Quenched free energy of a disordered frustrated Ising chain

Ising spins ± sit on an infinite chain. A step adds a spin, with weight x if it equals the last one, times y if it differs from the one before that. Steps are independently of type A with x = 1 or B with x = 4, with probabilities 2/3 and 1/3, and y = 3 throughout. Bound γ = lim ⟨ln Z⟩/N = −βf per step.

Bounds are rounded outwards (lower ones down, upper ones up), as are the least and greatest ratios below. Gaps come from the printed numbers.

The state is the last two spins, equal or not. From the old state (row) to the new (column), the transfer matrices are A = [1 3; 3 1] and B = [4 3; 12 1].

By Jensen, averaging Z itself bounds γ from above: (2/3)A + (1/3)B = [2 3; 6 1] has the characteristic polynomial λ² − 3λ − 16 and top eigenvalue (3 + √73)/2 ≈ 5.7720, so γ ≤ 1.7531. Multiplying each type's matrix by some c > 0 only adds ⟨ln c⟩ to γ, but can improve this annealed bound (Morita). Annealing shifts the types' frequencies to 0.480 and 0.520, and c = (7, 3) counters that. It gives [26 51; 78 17]/3, with eigenvalue (43 + 3√1777)/6 ≈ 28.24391, and subtracting (2/3) ln 7 + (1/3) ln 3 leaves γ ≤ 1.6775. Such weights on runs of 2, 3 and 4 steps give 1.67635, 1.676157 and 1.676117. From below, ln Z is convex in the entries' logarithms, so each entry may be replaced by its geometric mean: [1.5874 3; 4.7622 1] has eigenvalue 5.0849, and γ ≥ 1.6262.

End the product of matrices with the column e = (1, 1), which doesn't change γ. A step M after the k steps W multiplies Z by a weighted mean of the ratios of WMe's components to We's, whatever came earlier. So the mean logarithms of the least and greatest ratio bound γ.
k = 0: Ae = (4, 4): 4; Be = (7, 13): 7 to 13. So (2/3) ln 4 + (1/3) ln 7 ≤ γ ≤ (2/3) ln 4 + (1/3) ln 13, or 1.572 ≤ γ ≤ 1.780.
k = 1: AAe = (16, 16): 4; ABe = (46, 34): 17/2 to 23/2; BAe = (28, 52): 4; BBe = (67, 97): 97/13 to 67/7. So (2/3) ln 4 + (2/9) ln(17/2) + (1/9) ln(97/13) ≤ γ ≤ (2/3) ln 4 + (2/9) ln(23/2) + (1/9) ln(67/7), or 1.623 ≤ γ ≤ 1.718.
k = 2: AAAe = (64, 64): 4; AABe = (148, 172): 37/4 to 43/4; ABAe = (184, 136): 4; ABBe = (358, 298): 179/23 to 149/17; BAAe = (112, 208): 4; BABe = (286, 586): 143/14 to 293/26; BBAe = (268, 388): 4; BBBe = (559, 901): 559/67 to 901/97. So 1.656 ≤ γ ≤ 1.699.
k = 3: AAAAe = (256, 256): 4; AAABe = (664, 616): 77/8 to 83/8; AABAe = (592, 688): 4; AABBe = (1252, 1372): 343/43 to 313/37; ABAAe = (736, 544): 4; ABABe = (2044, 1444): 361/34 to 511/46; ABBAe = (1432, 1192): 4; ABBBe = (3262, 2578): 8.651 to 9.112; BAAAe = (448, 832): 4; BAABe = (1108, 1948): 487/52 to 277/28; BABAe = (1144, 2344): 4; BABBe = (2326, 4594): 7.839 to 8.133; BBAAe = (1072, 1552): 4; BBABe = (2902, 4018): 10.355 to 10.829; BBBAe = (2236, 3604): 4; BBBBe = (4939, 7609): 8.445 to 8.836. The unrounded ratios give 1.665 ≤ γ ≤ 1.685.

Gaps are relative to the plain annealed bound's excess over the last row's midpoint, 0.0770.
k | sequences | γ ≥ | γ ≤ | gap | time
3 | 16 | 1.665 | 1.685 | 26% | <0.01 s
4 | 32 | 1.6721 | 1.6808 | 11% | <0.01 s
5 | 64 | 1.6740 | 1.6779 | 5.1% | <0.01 s
6 | 128 | 1.6753 | 1.6771 | 2.3% | <0.01 s
7 | 256 | 1.67568 | 1.67647 | 1.0% | <0.01 s
8 | 512 | 1.67594 | 1.67630 | 0.47% | <0.01 s
10 | 2,048 | 1.676073 | 1.676145 | 0.094% | 0.01 s
12 | 8,192 | 1.676099 | 1.676115 | 0.021% | 0.04 s
14 | 32,768 | 1.6761049 | 1.6761079 | 0.0039% | 0.2 s
16 | 131,072 | 1.67610596 | 1.67610656 | 0.00078% | 0.7 s

The periodic chain ABA = [58 126; 54 82] grows at 1.6776 per step, above γ. Long pure stretches, with eigenvalues 4 and (5 + 3√17)/2, give 1.6447, below γ.